Which operators carry a lower bound: 4 electrons in 4 orbitals of formaldehyde beside borane, 2.70 Å apart

Formaldehyde beside borane, stacked in parallel 2.70 Å apart (atoms 1 to 4 are the first one's). Bond lengths in Å: C–O 1.19. We keep 4 electrons in 4 localized RHF/cc-pVDZ orbitals, and freeze the other 20. Filled in the mean field: 1 = sp(O), 2 = π(C–O). Empty: 3 = p(B), 4 = π*(C–O).

Let a_p and b_p remove an up and a down electron from orbital p, and E_pq = a_p†a_q + b_p†b_q. Then H = Σ h_pq E_pq + ½ Σ (pq|rs) (E_pq E_rs − δ_qr E_ps) is defined by these rounded integrals, with h_pq = h_qp and (pq|rs) = (qp|rs) = (rs|pq). Any others are set to zero. That can drop small repulsion integrals, apart from their mean field, which we add to h. With that and the rounding, this H is only a model of the active space. Energies are in millihartree.
h11 = −2839, h22 = −2219, h33 = −670, h44 = −1637, h12 = −1, h13 = −40, h14 = −3, h23 = −137, h24 = 444, h34 = 100
(11|11) = 889, (11|22) = 576, (11|33) = 198, (11|44) = 493, (22|22) = 578, (22|33) = 216, (22|44) = 530, (33|33) = 488, (33|44) = 209, (44|44) = 565
(12|12) = 60, (13|13) = 2, (14|14) = 52, (23|23) = 11, (24|24) = 156, (34|34) = 5
(11|13) = 21, (11|14) = 3, (11|23) = 50, (11|24) = −204, (11|34) = −33, (22|13) = 9, (22|23) = 45, (22|24) = −90, (22|34) = −16, (33|12) = 13, (33|14) = −14, (33|23) = −29, (33|34) = 4, (44|13) = 7, (44|23) = 41, (44|34) = −2
(12|13) = 9, (12|14) = −54, (12|23) = −2, (13|14) = −8, (13|23) = 2, (13|24) = −7, (14|23) = 2, (23|24) = −14, (23|34) = −2, (24|34) = 24

E₀ is the lowest energy of this finite-basis H for 4 electrons with total spin 0. ⟨H⟩ is linear in the moments γ_pq = ⟨E_pq⟩ and Γ(pq|rs) = ⟨E_pq E_rs⟩ − δ_qr γ_ps, the spin-free one- and two-electron reduced density matrices (RDMs). As H is real, we can take the state to be real, with γ_pq = γ_qp and Γ(pq|rs) = Γ(rs|pq) = Γ(qp|sr). Minimizing ⟨H⟩ over all values of the moments that meet a chosen set of necessary conditions is a semidefinite program, and gives a lower bound (the variational 2-RDM method, or bootstrap).

Our operators are the excitations E_pq, the triplet excitations M_pq = √6 b_p†a_q, the singlet pairs S_pq = b_q a_p + b_p a_q, the triplet pairs T_pq = √6 a_q a_p, the hole pairs S† and T†, and c_p = √2 a_p and c†. The square roots only clear fractions. Averaging a state over all directions of its spin leaves γ and Γ unchanged, so we always do so, for trial states too. Then γ and Γ determine the averages of our operators' products. Normal ordering gives
⟨E_pq†E_rs⟩ = δ_pr γ_qs + Γ(qp|rs)
⟨M_pq†M_rs⟩ = 3δ_pr γ_qs − Γ(qp|rs) − 2Γ(qs|rp)
⟨S_pq†S_rs⟩ = Γ(pr|qs) + Γ(ps|qr)
For holes, add 2δ_pq w_rs + 2δ_rs w_pq − δ_ps w_rq − δ_rq w_ps to each Γ(pq|rs), where w = δ − γ.

The N-representability conditions that we impose are:
- Sum rules, two for the number of electrons and one for the total spin: R = Σ γ_pp − 4, R_pq = Σ_r Γ(pq|rr) − 3γ_pq and V_pq = Σ_r Γ(pr|rq) are zero.
- Box bounds: 0 ≤ γ_pp ≤ 2, 0 ≤ Γ(pp|qq) ≤ 4, and any other γ is within ±1 and Γ within ±2.
- ⟨A†A⟩ ≥ 0 for each single operator A above.
- The square O†O has ⟨O†O⟩ ≥ 0 for every real combination O of the operators in a chosen basis, so that their moment matrix ⟨A†B⟩ is positive semidefinite. It has a block for each type of operator, and the constant 1 counts as type E. Complete blocks give the P (S, T), Q (S†, T†) and G (E, M) conditions.

This H is small enough to diagonalize, so we do that first. To make a trial state, we take the main kets of the exact lowest state, and optimize and round their amplitudes. This trial state, which we don't normalize, gives an upper bound. In its kets, pq creates the singlet pair a_p†b_q† + a_q†b_p†, and pp creates a_p†b_p†.
ψ = 200|11 22⟩ − 37|11 44⟩ + 6|11 24⟩ − 5|22 44⟩ + 4|11 34⟩ + |13 24⟩ + |22 34⟩
Its energy is U ≈ −6496.307, and its correlation energy, counted from its first ket, is 31. The orbitals hold 2.00, 1.93, 0.00 and 0.07 electrons. By the gap we mean U minus the lower bound, and by a gain or loss a rise or fall of the lower bound. We also use E₀ to judge our progress and decide when to stop.

We start with all 73 operators in the basis. The bound is then −6496.462, and the gap is 0.155. Adding the T1 and T2 conditions as well, ⟨O†O + OO†⟩ ≥ 0 for every cubic O, would leave 0.152. The question is which of our operators the bound needs, if we let the gap grow to a limit of about 4.1. Choices are made before rounding, and ties or very near ties are broken arbitrarily. Gains, losses and computed bounds follow from the rounded gaps, so a very small gain or loss shows as zero. Moments, matrix entries, weights and other diagnostics are each rounded from unrounded values, so they can disagree in the last digits, or show as zero when small. Numbers are computed in floating point unless they are called proved. Proved bounds are rounded outwards, and the windows between them come from the printed numbers, as do percentages. By the minimizer we mean the optimal moments, taken near their analytic centre if they aren't unique.

Leaving aside the smallest blocks:
block | operators | gap without it | gap with no other block
E | 17 | 0.543 | 24.11
M | 16 | 0.188 | 4.98
S | 10 | 0.185 | 1158
S† | 10 | 1.655 | 1031
T | 6 | 0.155 | 3377
T† | 6 | 0.155 | 3377

The dual solution is a certificate: it writes ⟨H⟩ as the bound plus nonnegative terms, such as weighted squares. A term's slack is its value in ψ, so the slacks add up to the gap and show where the bound, or ψ, falls short. In a tight certificate, an operator's square can therefore have a large weight only if the operator nearly annihilates ψ. A certificate's split into squares isn't unique, so squares that we quote in different places can come from different splits.

These are some of the certificate's main squares:
weight | operator | slack
226 | S24† − 0.47 S13† + 0.18 S22† − 0.11 S23† + … | 0.034
186 | E14 + 0.26 E23 + 0.26 E12 − 0.18 E24 + … | 0.010
124 | M24 + 0.3 M22 + 0.18 M14 − 0.17 M42 + … | 0.017
108 | S11† − 0.33 S12† + 0.21 S22† + 0.17 S14† + … | 0.003
75 | S14† − 0.8 S12† + 0.28 S22† − 0.23 S13† + … | 0.005
Since S24† puts an electron into the nearly full π(C–O), it nearly annihilates ψ, and its square averages to only 0.0044 there.
Since E14 puts an electron into the nearly full sp(O), it nearly annihilates ψ, and its square averages to only 0.0013 there.
To see why M24 and M42 go together, note that M24|11 44⟩ = −M42|11 22⟩. These kets have amplitudes −37 and 200 in ψ, so they cancel in M24 − 0.18 M42. Its square averages to 0.0025 in ψ, against 0.20 for M24 alone.

Losses from leaving out sum rules instead: the R_pp → 0.000; the other R_pq → 0.000; the spin rules → 0.001; all but R → 0.015.

We first remove the whole of blocks S, T, T†, c and c†, which leaves a gap of 0.191. We then try removing each operator in turn, and drop E33, M11, M34 and S13†, which add little. That leaves a gap of 0.197. From here we remove one operator at a time. Removing an operator is like adding an infinite ε to its diagonal entry in the moment matrix. As ε grows, the bound falls at the rate Z, the operator's diagonal entry in the certificate's Gram matrix. But Z shrinks as other operators take over, at first over the range r = −Z/(dZ/dε). So Zr is a rough guide to the loss. It is usually too low, and far too low if the others can't take over fully. One extra solve gives Z and r for every operator, from the interior-point solver's Hessian on the central path at a barrier weight of gap/200. The first time, we try every removal by solving again. After that we try the four with the least Zr, five at random, and those that lost least when last tried. We take the one that loses least, and the tables show it with a random sample of the others that we tried.

Next we remove these, with the gap after each: M22 → 0.205; E44 → 0.212; M44 → 0.220.

With 36 operators left, the gap is 0.220. We try 16 removals, and show 6.
operator | Z | r | Zr | loss
E21 | 1.7 | 0.015 | 0.026 | 0.032
E23 | 61 | 0.00055 | 0.034 | 0.102
M24 | 19 | 0.00042 | 0.008 | 0.243
M31 | 0.0048 | 3.6 | 0.017 | 0.025
M33 | 6.0 | 0.019 | 0.11 | 7.05
S22† | 62 | 0.00088 | 0.055 | 3.22
We remove M31, which moves an electron from sp(O) to p(B) and flips its spin.

With 35 operators left, the gap is 0.245. We try 14 removals, and show 8.
operator | Z | r | Zr | loss
E21 | 1.5 | 0.014 | 0.021 | 0.032
E32 | 0.14 | 1.2 | 0.17 | 0.204
E41 | 0.10 | 0.67 | 0.067 | 0.096
M21 | 0.80 | 0.020 | 0.016 | 0.020
M24 | 16 | 0.00044 | 0.007 | 0.238
M32 | 0.022 | 1.0 | 0.022 | 0.100
M42 | 0.58 | 0.012 | 0.007 | 0.097
S14† | 86 | 0.00062 | 0.053 | 0.055
We remove M21, which moves an electron from sp(O) to π(C–O) and flips its spin. That makes the constant matter more: its loss rises from 0.169 to 0.319.
The new minimizer has γ23 = 0.007 (0.001 in ψ; coefficient −274 in ⟨H⟩, counting every term with this moment) and Γ(12|31) = −0.007 (−0.001 in ψ; coefficient 18 in ⟨H⟩). For A = M12, B = M13 and C = M21,
⟨A†A⟩ = 3γ22 − 2Γ(11|22) − Γ(12|21) = 0.0046
⟨A†B⟩ = 3γ23 − 2Γ(11|23) − Γ(12|31) = 0.0011, ⟨B†B⟩ = 3γ33 − 2Γ(11|33) − Γ(13|31) = 0.0006
⟨A†C⟩ = −3Γ(12|12) = −0.0302, ⟨B†C⟩ = −3Γ(12|13) = 0.0016, ⟨C†C⟩ = 3γ11 − 2Γ(11|22) − Γ(12|21) = 0.214
So O = A − 0.9B + 0.15C has ⟨O†O⟩ = −0.0016, against 0.00024 in ψ.

With 34 operators left, the gap is 0.265. We try 15 removals, and show 7.
operator | Z | r | Zr | loss
E14 | 143 | 0.0014 | 0.20 | 0.134
E21 | 2.0 | 0.024 | 0.048 | 0.082
M12 | 9.2 | 0.0037 | 0.034 | 0.054
M13 | 25 | 0.00063 | 0.016 | 0.121
M14 | 36 | 0.00060 | 0.022 | 0.064
M24 | 10 | 0.00050 | 0.005 | 0.245
S23† | 0.77 | 0.045 | 0.035 | 0.121
We remove M12, which moves an electron from π(C–O) to sp(O) and flips its spin. That makes the constant matter more: its loss rises from 0.319 to 0.724.
The new minimizer has Γ(33|44) = 0.0020 (0.0009 in ψ) and Γ(14|32) = 0.0008 (0.0002 in ψ; coefficient 4 in ⟨H⟩). For A = M43 and B = M12,
⟨A†A⟩ = 3γ33 − 2Γ(33|44) − Γ(34|43) = 0.00010
⟨A†B⟩ = −Γ(12|34) − 2Γ(14|32) = −0.0018, ⟨B†B⟩ = 3γ22 − 2Γ(11|22) − Γ(12|21) = 0.0045
So O = A + 0.4B has ⟨O†O⟩ = −0.00062, against 0.00021 in ψ.

With 33 operators left, the gap is 0.319. We try 14 removals, and show 6.
operator | Z | r | Zr | loss
E31 | 0.045 | 1.6 | 0.072 | 0.129
E42 | 8.5 | 0.83 | 7.1 | 2.91
M14 | 49 | 0.00080 | 0.039 | 0.058
M24 | 13 | 0.00084 | 0.011 | 0.281
M41 | 0.041 | 0.91 | 0.037 | 0.046
S33† | 0.015 | 2.2 | 0.033 | 0.055
We remove M41, which moves an electron from sp(O) to π*(C–O) and flips its spin. That makes the constant matter more: its loss rises from 0.724 to 0.968.
The new minimizer has γ34 = −0.0090 (−0.0074 in ψ; coefficient 200 in ⟨H⟩) and Γ(11|44) = 0.1402 (0.1370 in ψ). For A = M14, B = M13 and C = M41,
⟨A†A⟩ = 3γ44 − 2Γ(11|44) − Γ(14|41) = 0.0041
⟨A†B⟩ = 3γ34 − 2Γ(11|34) − Γ(13|41) = −0.0020, ⟨B†B⟩ = 3γ33 − 2Γ(11|33) − Γ(13|31) = 0.0011
⟨A†C⟩ = −3Γ(14|14) = 0.156, ⟨B†C⟩ = −3Γ(13|14) = −0.027, ⟨C†C⟩ = 3γ11 − 2Γ(11|44) − Γ(14|41) = 5.78
So O = A + 0.7B − 0.02C has ⟨O†O⟩ = −0.0013, against 0.00031 in ψ.

With 32 operators left, the gap is 0.365. We try 12 removals, and show 8.
operator | Z | r | Zr | loss
E11 | 29 | 0.0043 | 0.12 | 1.582
M14 | 4.6 | 0.0040 | 0.018 | 0.028
M24 | 10 | 0.00092 | 0.009 | 0.266
M32 | 0.016 | 1.6 | 0.026 | 0.087
M33 | 7.3 | 0.029 | 0.21 | 7.22
M42 | 0.36 | 0.025 | 0.009 | 0.096
S12† | 200 | 0.0018 | 0.36 | 0.243
S23† | 0.76 | 0.048 | 0.036 | 0.116
We remove M14, which moves an electron from π*(C–O) to sp(O) and flips its spin. That makes the constant matter more: its loss rises from 0.968 to 9.08.
The new minimizer has γ34 = −0.0093 (−0.0074 in ψ; coefficient 200 in ⟨H⟩) and Γ(11|33) = 0.0033 (0.0016 in ψ). For A = M13 and B = M14,
⟨A†A⟩ = 3γ33 − 2Γ(11|33) − Γ(13|31) = 0.0010
⟨A†B⟩ = 3γ34 − 2Γ(11|34) − Γ(13|41) = −0.0036, ⟨B†B⟩ = 3γ44 − 2Γ(11|44) − Γ(14|41) = 0.0041
So O = A + 0.7B has ⟨O†O⟩ = −0.0020, against 0.0010 in ψ.

With 31 operators left, the gap is 0.393. We try 11 removals, and show 8.
operator | Z | r | Zr | loss
E23 | 69 | 0.0013 | 0.090 | 7.14
E41 | 0.16 | 1.1 | 0.18 | 0.319
E43 | 44 | 0.0061 | 0.27 | 3.13
M24 | 14 | 0.0012 | 0.017 | 0.281
M32 | 0.019 | 1.6 | 0.030 | 0.096
M42 | 0.50 | 0.033 | 0.017 | 0.140
S33† | 0.019 | 2.4 | 0.046 | 0.063
S34† | 0.18 | 0.87 | 0.16 | 0.465
We remove S33†, which puts a singlet pair into p(B).
The new minimizer has Γ(23|23) = −0.04 (0.00 in ψ; coefficient 11 in ⟨H⟩) and Γ(24|24) = −0.3596 (−0.3566 in ψ; coefficient 156 in ⟨H⟩). For A = S22†, B = S44†, C = S34† and D = S33†,
⟨A†A⟩ = 4 − 4γ22 + 2Γ(22|22) = 0.13918
⟨A†B⟩ = 2Γ(24|24) = −0.71917, ⟨B†B⟩ = 4 − 4γ44 + 2Γ(44|44) = 3.8483
⟨A†C⟩ = 2Γ(23|24) = 0.0839, ⟨B†C⟩ = −2γ34 + 2Γ(34|44) = −0.0011, ⟨C†C⟩ = 2 − γ33 − γ44 + Γ(33|44) + Γ(34|43) = 1.930
⟨A†D⟩ = 2Γ(23|23) = −0.0716, ⟨B†D⟩ = 2Γ(34|34) = −0.004, ⟨C†D⟩ = −2γ34 + 2Γ(33|34) = 0.018, ⟨D†D⟩ = 4 − 4γ33 + 2Γ(33|33) = 3.99
So O = A + 0.187B − 0.04C + 0.02D has ⟨O†O⟩ = −0.00015, against 0.0016 in ψ.

With 30 operators left, the gap is 0.456. We try 14 removals, and show 7.
operator | Z | r | Zr | loss
E12 | 142 | 0.0018 | 0.26 | 1.296
E14 | 177 | 0.0083 | 1.5 | 7.23
E31 | 0.056 | 1.9 | 0.11 | 4.13
E34 | 0.56 | 0.10 | 0.056 | 10.14
E42 | 7.9 | 0.45 | 3.6 | 4.38
M13 | 2.7 | 0.0041 | 0.011 | 0.158
M32 | 0.048 | 4.0 | 0.19 | 0.271
We remove M13, which moves an electron from p(B) to sp(O) and flips its spin.
The new minimizer has Γ(13|33) = 0.009 (0.000 in ψ; coefficient 0 in ⟨H⟩), γ33 = 0.003, Γ(11|33) = 0.004, Γ(13|31) = −0.002 and Γ(33|33) = 0. For O = M13 + 0.9 M33,
⟨O†O⟩ = [3γ33 − 2Γ(11|33) − Γ(13|31)] + 0.81[3γ33 − 3Γ(33|33)] − 5.4Γ(13|33) = 0.003 + 0.007 − 0.049 = −0.039, against 0.0024 in ψ.

With 29 operators left, the gap is 0.614. We try 9 removals, and show 6.
operator | Z | r | Zr | loss
1 | 262 | 0.0033 | 0.86 | 10.66
E21 | 3.4 | 0.030 | 0.10 | 0.204
E34 | 0.83 | 0.29 | 0.24 | 10.47
M42 | 0.93 | 0.11 | 0.10 | 0.240
M43 | 59 | 0.00051 | 0.030 | 4.21
S23† | 1.3 | 0.073 | 0.095 | 0.182
We remove S23†, which puts a singlet pair into π(C–O) and p(B). That makes the constant matter more: its loss rises from 10.66 to 36.9.
The new minimizer has Γ(12|13) = −0.005 (0.000 in ψ; coefficient 18 in ⟨H⟩) and γ44 = 0.0723 (0.0698 in ψ). For A = S11†, B = S24† and C = S23†,
⟨A†A⟩ = 4 − 4γ11 + 2Γ(11|11) = 0.0033
⟨A†B⟩ = 2Γ(12|14) = 0.0036, ⟨B†B⟩ = 2 − γ22 − γ44 + Γ(22|44) + Γ(24|42) = 0.0070
⟨A†C⟩ = 2Γ(12|13) = −0.0101, ⟨B†C⟩ = −γ34 + Γ(22|34) + Γ(23|42) = 0.0095, ⟨C†C⟩ = 2 − γ22 − γ33 + Γ(22|33) + Γ(23|32) = 0.071
So O = A − 0.7B + 0.2C has ⟨O†O⟩ = −0.0022, against 0.0012 in ψ.

With 28 operators left, the gap is 0.796. We try 13 removals, and show 5.
operator | Z | r | Zr | loss
1 | 284 | 0.0029 | 0.82 | 36.9
E21 | 4.4 | 0.038 | 0.17 | 1.455
M24 | 25 | 0.0054 | 0.14 | 0.591
M42 | 0.88 | 0.14 | 0.12 | 0.140
M43 | 53 | 0.00049 | 0.026 | 4.08
We remove M42, which moves an electron from π(C–O) to π*(C–O) and flips its spin.
The new minimizer has γ34 = −0.012 (−0.007 in ψ; coefficient 200 in ⟨H⟩). For A = M24, B = M23 and C = M42,
⟨A†A⟩ = 3γ44 − 2Γ(22|44) − Γ(24|42) = 0.201
⟨A†B⟩ = 3γ34 − 2Γ(22|34) − Γ(23|42) = −0.034, ⟨B†B⟩ = 3γ33 − 2Γ(22|33) − Γ(23|32) = 0.012
⟨A†C⟩ = −3Γ(24|24) = 1.082, ⟨B†C⟩ = −3Γ(23|24) = −0.129, ⟨C†C⟩ = 3γ22 − 2Γ(22|44) − Γ(24|42) = 5.77
So O = A + 0.6B − 0.17C has ⟨O†O⟩ = −0.010, against 0.0024 in ψ.

With 27 operators left, the gap is 0.936. We try 12 removals, and show 5.
operator | Z | r | Zr | loss
E22 | 3.0 | 0.087 | 0.26 | 0.500
E23 | 50 | 0.0041 | 0.21 | 7.59
E32 | 0.22 | 1.6 | 0.35 | 0.702
M32 | 0.037 | 8.0 | 0.30 | 0.343
M43 | 46 | 0.00023 | 0.011 | 5.14
We remove M32, which moves an electron from π(C–O) to p(B) and flips its spin.
The new minimizer has Γ(23|23) = −0.09 (0.00 in ψ; coefficient 11 in ⟨H⟩) and Γ(23|33) = 0.004 (0.000 in ψ; coefficient −58 in ⟨H⟩). For A = M23, B = M33, C = M24 and D = M32,
⟨A†A⟩ = 3γ33 − 2Γ(22|33) − Γ(23|32) = 0.0167
⟨A†B⟩ = −3Γ(23|33) = −0.0115, ⟨B†B⟩ = 3γ33 − 3Γ(33|33) = 0.018
⟨A†C⟩ = 3γ34 − 2Γ(22|34) − Γ(23|42) = −0.042, ⟨B†C⟩ = −2Γ(23|34) − Γ(24|33) = −0.001, ⟨C†C⟩ = 3γ44 − 2Γ(22|44) − Γ(24|42) = 0.20
⟨A†D⟩ = −3Γ(23|23) = 0.277, ⟨B†D⟩ = 3γ23 − 3Γ(23|33) = 0.03, ⟨C†D⟩ = −3Γ(23|24) = −0.11, ⟨D†D⟩ = 3γ22 − 2Γ(22|33) − Γ(23|32) = 5.77
So O = A + 0.5B + 0.2C − 0.05D has ⟨O†O⟩ = −0.012, against 0.019 in ψ.

With 26 operators left, the gap is 1.279. We try 10 removals, and show 5.
operator | Z | r | Zr | loss
E23 | 104 | 0.021 | 2.2 | 28.9
E41 | 0.18 | 1.1 | 0.20 | 0.376
M24 | 1.8 | 0.34 | 0.61 | 0.675
S12† | 158 | 0.0049 | 0.77 | 0.579
S22† | 84 | 0.56 | 47 | 21.08
We remove E41, which moves an electron from sp(O) to π*(C–O).
The new minimizer has Γ(14|14) = −0.071 (−0.048 in ψ; coefficient 52 in ⟨H⟩), Γ(14|41) = −0.0698 (−0.0685 in ψ; coefficient 52 in ⟨H⟩), γ11 = 2.00 and γ44 = 0.0709. For O = E14 + 0.04 E41,
⟨O†O⟩ = [γ44 + Γ(14|41)] + 0.0016[γ11 + Γ(14|41)] + 0.08Γ(14|14) = 0.00110 + 0.00309 − 0.00568 = −0.00149, against 0.00053 in ψ.

With 25 operators left, the gap is 1.655. We try 11 removals, and show 7.
operator | Z | r | Zr | loss
E21 | 7.1 | 0.040 | 0.28 | 1.78
E22 | 3.8 | 0.093 | 0.35 | 0.671
E32 | 0.46 | 3.2 | 1.5 | 21.92
E34 | 2.0 | 0.18 | 0.36 | 11.30
E43 | 21 | 0.025 | 0.53 | 11.25
M24 | 1.8 | 0.36 | 0.65 | 0.749
M43 | 34 | 0.00058 | 0.020 | 5.21
We remove E22, which counts the electrons in π(C–O).
The new minimizer has Γ(13|22) = −0.055 (0.00 in ψ; coefficient 18 in ⟨H⟩), Γ(13|31) = −0.0090 (−0.001 in ψ; coefficient 2 in ⟨H⟩), γ13 = −0.0110, γ22 = 1.919, γ33 = 0.0112 and Γ(22|22) = 1.91. For O = E13 + 0.2 E22 − 0.4,
⟨O†O⟩ = [γ33 + Γ(13|31)] + 0.04[γ22 + Γ(22|22)] + 0.16 + 0.4Γ(13|22) − 0.8γ13 − 0.16γ22 = 0.0022 + 0.1532 + 0.1600 − 0.0220 + 0.0088 − 0.3070 = −0.0048, against 0.0055 in ψ.

Every removal that we try now would take the gap past our limit, so we stop. A check of all the removals shows that the cheapest, of E21, would raise it to 4.49. We end with these 24 operators, for which the bound is −6498.633 and the gap is 2.326:
Block E: all but E22, E33, E41 and E44
Block M: M23, M24, M33, M43
Block S†: all but S13†, S23† and S33†

Losses don't add. Two operators that can stand in for each other lose more together than the sum, and two that need each other lose less. We try a random 40 of the 209 pairs that share an orbital or a block. These are the three that lose most relative to the sum, the two that lose least, and two more at random:
A | B | without A | without B | without both
E11 | S12† | 194.1 | 57.5 | 739
E13 | E31 | 25.86 | 4.32 | 162.4
E14 | S11† | 31.2 | 104.1 | 382
E14 | S34† | 31.2 | 9.45 | 85.2
E32 | E34 | 21.73 | 34.2 | 63.6
M23 | M33 | 326 | 301 | 344
S22† | S24† | 139.5 | 467 | 488

For comparison, a greedy search upwards from an empty basis picks these, with the gap after each: M12 and M14 → 2935; M21 → 2599; M13 → 2301; M23, M24, M43 and M44 → 1348; M33 → 699; M42 → 362; M41 → 200.5; M11 → 60.8; M32 → 20.31; M34 → 9.60; M31 → 4.98; S11†, S22† and S44† → 1.991; E13, E24 and E42 → 1.142; S34† → 0.813; E22 → 0.708; E23 → 0.633.

For a proof in whole numbers, we take the conditions that we chose, and leave out operators or split blocks wherever that loses little. We then search for whole numbers near their sum-of-squares certificate for 40⟨H⟩, by lattice reduction and simulated annealing, having found nothing good enough for 10⟨H⟩ or 20⟨H⟩. Each Gram matrix Z below is given by its lower triangle. It is positive semidefinite, since in Gaussian elimination every pivot is positive, and so Σ Z_AB ⟨A†B⟩ ≥ 0.

1: 12826
E24: 5148 9279
E14: 1605 520 6324
E13: −1511 −245 −12 4572
E12: −239 −2406 2094 84 4220
E11: −6591 −2896 −806 790 207 3396
E23: −799 258 80 75 −93 377 3282
E43: 2509 561 0 −78 61 −1273 −178 559
E42: 1030 1808 94 −135 −489 −578 −24 110 356
E21: −451 −159 −690 319 −766 231 209 −51 −38 232
E34: 663 477 440 5 51 −347 −55 100 93 −61 68
E32: −167 −174 52 60 71 89 220 −25 −40 13 −10 20
E31: −88 −173 −40 40 41 50 20 −5 −35 9 −10 5 4
Pivots: 12826, 7213, 6121, 4370, 2763, 0.14, 1858, 6.6, 0.22, 3.7, 2.6, 0.12, 0.007

M43: 3258
M23: −50 1695
M33: −56 987 576
M24: −102 470 274 133
Pivots: 3258, 1694, 1.0, 0.13

S12†: 10007
S11†: −479 8800
S14†: −4860 699 3827
S22†: −260 983 1222 3685
S24†: 560 −735 −520 −2190 1480
S44†: −47 520 236 656 −390 131
S34†: 28 −140 −80 −181 106 −36 10
Pivots: 10007, 8777, 1442, 2815, 17, 0.03, 0.007

Sum rules: −41464 R + 4478 R11 + 1040 R12 + 720 R13 − 1120 R14 + 8555 R22 + 3068 R23 + 348 R24 + 3442 R33 + 600 R34 + 11415 R44 − 7694 V11 − 720 V13 + 176 V14 − 4365 V22 + 534 V23 + 1212 V24 + 3198 V33 − 616 V34 − 377 V44
Subtract the averages of all these from 40⟨H⟩. For example, these coefficients of 40⟨H⟩ split as follows:
γ24: 35520 = 16524 (E) + 20040 (S†) − 1044 (sum rules)
Γ(11|24): −16320 = −6948 (E) − 9720 (S†) + 348 (sum rules)
Γ(12|21): 2400 = 4452 (E) + 10007 (S†) − 12059 (sum rules)
Γ(12|41): −4320 = 4188 (E) − 9720 (S†) + 1212 (sum rules)
Γ(14|41): 2080 = 6324 (E) + 3827 (S†) − 8071 (sum rules)
Γ(22|24): −7200 = −8760 (S†) + 1560 (sum rules)
Γ(24|24): 6240 = 3616 (E) + 2624 (S†)
The remainder is −259794 − 78γ11 − 2Γ(22|23) + 33Γ(22|33) + 16Γ(22|44) + 4848Γ(33|33) + 9Γ(33|44), which by the box bounds is at least −259954.
So E₀ ≥ −259954/40. The computed bound was −6498.633, so this shorter proof gives up 0.217.

With the trial state, we have proved −6498.850 ≤ E₀ ≤ −6496.307, a window of 2.543, or 8.2% of ψ's correlation energy. Our earlier diagonalization gave E₀ ≈ −6496.459, so the lower bound is off by 2.391 and the upper by 0.152.